Lowest energy at 3/2 flux quanta per cell in an oblique lattice with plane group p1

A spinless charge in the infinite plane has H = (−i∇ − A)² + V, with

V = −0.3 C₁ − 0.2 C₂ − 0.2 C₃
C₁ = cos x
C₂ = sin y
C₃ = cos(x − y)

The coordinates are the phases bᵢ·r of the cell's reciprocal basis, so ∇² = ∂x² + 0.5∂x∂y + 2∂y², with energies in units of ħ²b₁²/2m. Reciprocal vectors G = (h, j) have integer entries, and |G|² = h² + 0.5hj + 2j². Lengths are in units of 1/b₁. The field B = curl A is uniform, and B times the cell's area is 2π × 3/2. Bound the bottom E₀ of the spectrum.

Bounds are rounded outwards (lower ones down, upper ones up) unless marked ≈, and the factors exp(−X/2) and √(1 − exp(−X)) below are rounded up. Percentages come from the printed numbers.

The cell's area is 4π²/√1.9375, so B ≈ 0.3323015, and without V the Landau levels are (2n + 1)B. Term by term V ≥ −(0.3×1 + 0.2×1 + 0.2×1) = −0.7, and subdividing the cell proves V ≥ v = −0.61. Hence E₀ ≥ B + v ≥ −0.278. By the diamagnetic inequality, E₀ is also at least its value with no field, which plane waves put above −0.062. To mix the two, let K = (−i∇ − A)² ≥ B and write H = 0.6K + (0.4K + V). The bracket is at least the bottom of −0.4∇² + V, which plane waves put above −0.140. So E₀ ≥ 0.6B − 0.140 ≥ 0.059, better than either.

Let P project on the lowest Landau level. It turns a wave exp(iG·r) into exp(−X/2) times a unitary, with X = |G|²/2B. These are the waves of V and V²:

wave | G² | sum of coefficients' sizes ≤ | X | exp(−X/2) ≤
C₁ | 1 | 1 | 1.5047 | 0.472
C₂ | 2 | 1 | 3.01 | 0.223
C₃ | 2.5 | 1 | 3.76 | 0.153
C₄ = sin x | 1 | 1 | 1.505 | 0.472
C₅ = cos y | 2 | 1 | 3.01 | 0.223
C₆ = sin(x − y) | 2.5 | 1 | 3.76 | 0.153
C₇ = sin(x + y) | 3.5 | 1 | 5.27 | 0.072
C₈ = cos 2x | 4 | 1 | 6.02 | 0.050
C₉ = cos(2x − y) | 5 | 1 | 7.52 | 0.024
C₁₀ = sin(x − 2y) | 8 | 1 | 12.0 | 0.003
C₁₁ = cos 2y | 8 | 1 | 12.0 | 0.003
C₁₂ = cos(2x − 2y) | 10 | 1 | 15.0 | 0.001

So ‖PVP‖ ≤ 0.3×0.472 + 0.2×0.223 + 0.2×0.153 = 0.2168. Each wave leaks out of the level with amplitude √(1 − exp(−X)), so the squared coupling to higher levels is at most (0.3×0.882 + 0.2×0.976 + 0.2×0.989)² ≤ 0.433. It's also at most ‖PV²P‖, and
V² = 0.085 + 0.04 C₄ + 0.06 C₅ − 0.06 C₆ + 0.06 C₇ + 0.045 C₈ + 0.06 C₉ − 0.04 C₁₀ − 0.02 C₁₁ + 0.02 C₁₂
makes that at most 0.085 + 0.04×0.472 + 0.06×0.223 + 0.06×0.153 + 0.06×0.072 + 0.045×0.05 + 0.06×0.024 + 0.04×0.003 + 0.02×0.003 + 0.02×0.001 ≤ 0.135. The two blocks of H are at least B − 0.2168 ≥ 0.1155 and 3B + v ≥ 0.3869. The 2×2 matrix with that diagonal and squared coupling 0.135 gives E₀ ≥ −0.141, which is no improvement. From above, the level's Gaussian state damps each wave by exp(−X). Centred at (0, 1/3)π, where C₁ ≈ 1.00, C₂ ≈ 0.87 and C₃ ≈ 0.50, it gives E₀ ≤ 0.255.

The unitaries for (1, 0) and (0, 1) commute up to exp(±2πi × 2/3), so they reduce to 3×3 clock and shift matrices, times phases exp(iθ₁) and exp(iθ₂). Now let P keep N levels. At each θ, Ritz's method gives an upper bound. Any E < (2N + 1)B + v is a lower one if no eigenvalue falls below it on subtracting [PV²P − (PVP)²]/[(2N + 1)B + v − E] (Schur). The best state's energy is stationary in θ, so a grid of half-spacing δ misses it by at most ½Σ|V(G)|(|h| + |j|)²δ² ≈ 0.650δ², an allowance that the lower bounds include.

N | (2N + 1)B + v | E₀ ≥ | E₀ ≤ | width/(B − E₀) | allowance for θ | time
1 | 0.39 | −0.002 | 0.184 | 102% | 0.0022 | 0.2 s
2 | 1.05 | 0.114 | 0.181 | 37% | 0.00024 | 0.6 s
4 | 2.38 | 0.145 | 0.158 | 7.1% | 0.00024 | 0.8 s
8 | 5.04 | 0.14931 | 0.14964 | 0.18% | 2.7×10⁻⁵ | 1.8 s
20 | 13.01 | 0.149373 | 0.149401 | 0.015% | 2.7×10⁻⁵ | 5.3 s

So 0.149373 ≤ E₀ ≤ 0.149401, and the lattice lowers the energy by between 0.182900 and 0.182929. The lowest level's upper bound alone finds 81% of the proved 0.182900. At other fields:

flux quanta | B | E₀ | B − E₀
0 | 0 | [−0.062, −0.061] | [0.061, 0.062]
1 | 0.2215 | [0.064, 0.065] | [0.156, 0.158]
3/2 | 0.3323015 | [0.149373, 0.149401] | [0.182900, 0.182929]
4 | 0.8861 | [0.593, 0.594] | [0.292, 0.294]